Lower bounds from smaller clusters, for charges (+1, +2, −1, −2) of masses (5, 1, 1, 1) in a plane

Four point charges move in a continuous plane, with H = Σ pᵢ²/2mᵢ + Σᵢ<ⱼ qᵢqⱼ/rᵢⱼ and ħ = 1. Particles 1 to 4 have charges +1, +2, −1, −2 and masses 5, 1, 1, 1. E is the bottom of the spectrum, at zero total momentum. Labels such as 13 name groups of particles. Bound E by splitting H.

Bounds are rounded outwards (lower ones down, upper ones up). Gaps, and percentages of them, come from the printed numbers.

If H is split into pieces, E is at least the sum of their ground energies. An attraction −g/r with kinetic energy νk²/2, where the momentum k is conjugate to the separation, has the ground energy −2g²/ν. An isolated pair has ν = 1/mᵢ + 1/mⱼ:
attracting pairs | g | ν | energy alone
13 | 1 | 1.2 | −5/3
14 | 2 | 1.2 | −20/3
23 | 2 | 2 | −4
24 | 4 | 2 | −16

Drop the repulsions (12, 34) and divide each particle's kinetic energy equally among its attractions. Rounded down, the pairs get ν₁₃ = ν₁₄ = 0.6; ν₂₃ = ν₂₄ = 1, so E ≥ −2[1/0.6 + 4/0.6 + 4/1 + 16/1] ≥ −56.667. Better, particle 1 gives 0.33 to 13 and 0.67 to 14; 2 gives all to 24; 3 gives 0.29 to 13 and 0.71 to 23; 4 gives 0.58 to 14 and 0.42 to 24. Then ν₁₃ = 0.356; ν₁₄ = 0.714; ν₂₃ = 0.71; ν₂₄ = 1.42, and E ≥ −2[1/0.356 + 4/0.714 + 4/0.71 + 16/1.42] ≥ −50.626.

At zero total momentum p₁ can be eliminated, and any combination Σcₙpₙ with cⱼ − cᵢ = 1 (and c₁ = 0) is conjugate to the separation of i and j. A semidefinite program picks
k₁₃ = 0.277p₂ + p₃ + 0.193p₄, ν₁₃ = 0.579
k₁₄ = 0.601p₂ + 0.332p₃ + p₄, ν₁₄ = 0.882
k₂₃ = −0.375p₂ + 0.625p₃ − 0.135p₄, ν₂₃ = 1.245
k₂₄ = −0.609p₂ − 0.143p₃ + 0.391p₄, ν₂₄ = 1.783
To three decimals, Σνk² is 1.199p₂² + 1.199p₃² + 1.199p₄² + 0.4p₂·p₃ + 0.399p₂·p₄ + 0.4p₃·p₄, and twice the kinetic energy is 1.2p₂² + 1.2p₃² + 1.2p₄² + 0.4p₂·p₃ + 0.4p₂·p₄ + 0.4p₃·p₄. Unrounded, the latter minus the former is positive semidefinite. So E ≥ −2[1/0.579 + 4/0.882 + 4/1.245 + 16/1.783] ≥ −36.898.

A triple can also keep part of a repulsion. Each takes a positive part of the kinetic form, which fixes its three ν (rounded here, with their shares of the isolated values; the rest of each is spent in triples that lack that pair). Its energy is at least inf (hφ)/φ for its Hamiltonian h and any φ > 0 (Barta). Here log φ is a polynomial of 255 terms in compactified distances, and Bernstein expansions verify the infimum. With optimized shares:
134: potential −0.75/r₁₃ − 0.28/r₁₄ + 0.38/r₃₄, with ν₁₃ = 0.6532 (54%), ν₁₄ = 0.1843 (15%), ν₃₄ = 0.2252 (11%). Its pair 13 alone would have −1.722, and the triple is above −1.7495.
234: potential −1.84/r₂₃ − 1.32/r₂₄ + 1.62/r₃₄, with ν₂₃ = 1.3706 (69%), ν₂₄ = 0.6541 (33%), ν₃₄ = 0.4841 (24%). Its pair 24 alone would have −5.328, and the triple is above −6.0893.
123: potential −0.25/r₁₃ − 0.16/r₂₃ + 0.08/r₁₂, with ν₁₃ = 0.2725 (23%), ν₂₃ = 0.2609 (13%), ν₁₂ = 0.0099 (0.83%). Its pair 13 alone would have −0.4587, and the triple is above −0.6660, by a smaller φ of 107 terms.
124: potential −1.72/r₁₄ − 2.68/r₂₄ + 1.92/r₁₂, with ν₁₄ = 0.9483 (79%), ν₂₄ = 1.3436 (67%), ν₁₂ = 0.3814 (32%). Its pair 24 alone would have −10.69, and the triple is above −11.8208, by a smaller φ of 71 terms.
So E ≥ −1.7495 − 6.0893 − 0.6660 − 11.8208 ≥ −20.326.

From above, 200 correlated Gaussians give E ≤ −18.124, in ball arithmetic. Relative to that energy:
pieces | E ≥ | gap | seconds
pairs, equal shares | −56.667 | 213% | –
pairs, tuned shares | −50.626 | 179% | –
pairs, mixed momenta | −36.898 | 104% | 0.03
triples | −20.326 | 12% | 410
Thus −20.326 ≤ E ≤ −18.124, from the row for triples. Triples close 88% of the gap that pairs leave.

The rest is uncertified. The triples' own trial energies add up to −19.291, so up to about 47% of their gap comes from bounding them, and the rest from the splitting. With the repulsions dropped, the best triples would give about −35.5. In the Gaussian state the repulsion is 4.98 (12) and 3.98 (34), or 48% of the pairs' gap of 18.774. Each triple's mean in that state exceeds its bound. The last column is the loss, relative to |E|, of the best splitting without that triple and its copies.
triple | mean | excess, over all copies | loss without it
134 | −1.4884 | 0.2611 | 0.88%
234 | −5.4687 | 0.6206 | 20%
123 | −0.5526 | 0.1134 | under 0.5%
124 | −10.6151 | 1.2057 | 38%

The relaxations' optimal ⟨1/r⟩, beside the Gaussian state's:
pairs | coupling | pairs' optimum | triples' optimum | Gaussians
12 | +2 | dropped | 2.5 | 2.49
13 | −1 | 6.91 | 4.0 | 3.18
14 | −2 | 9.07 | 4.4 | 3.62
23 | −2 | 6.43 | 3.1 | 2.40
24 | −4 | 8.97 | 7.1 | 7.50
34 | +2 | dropped | 2.0 | 1.99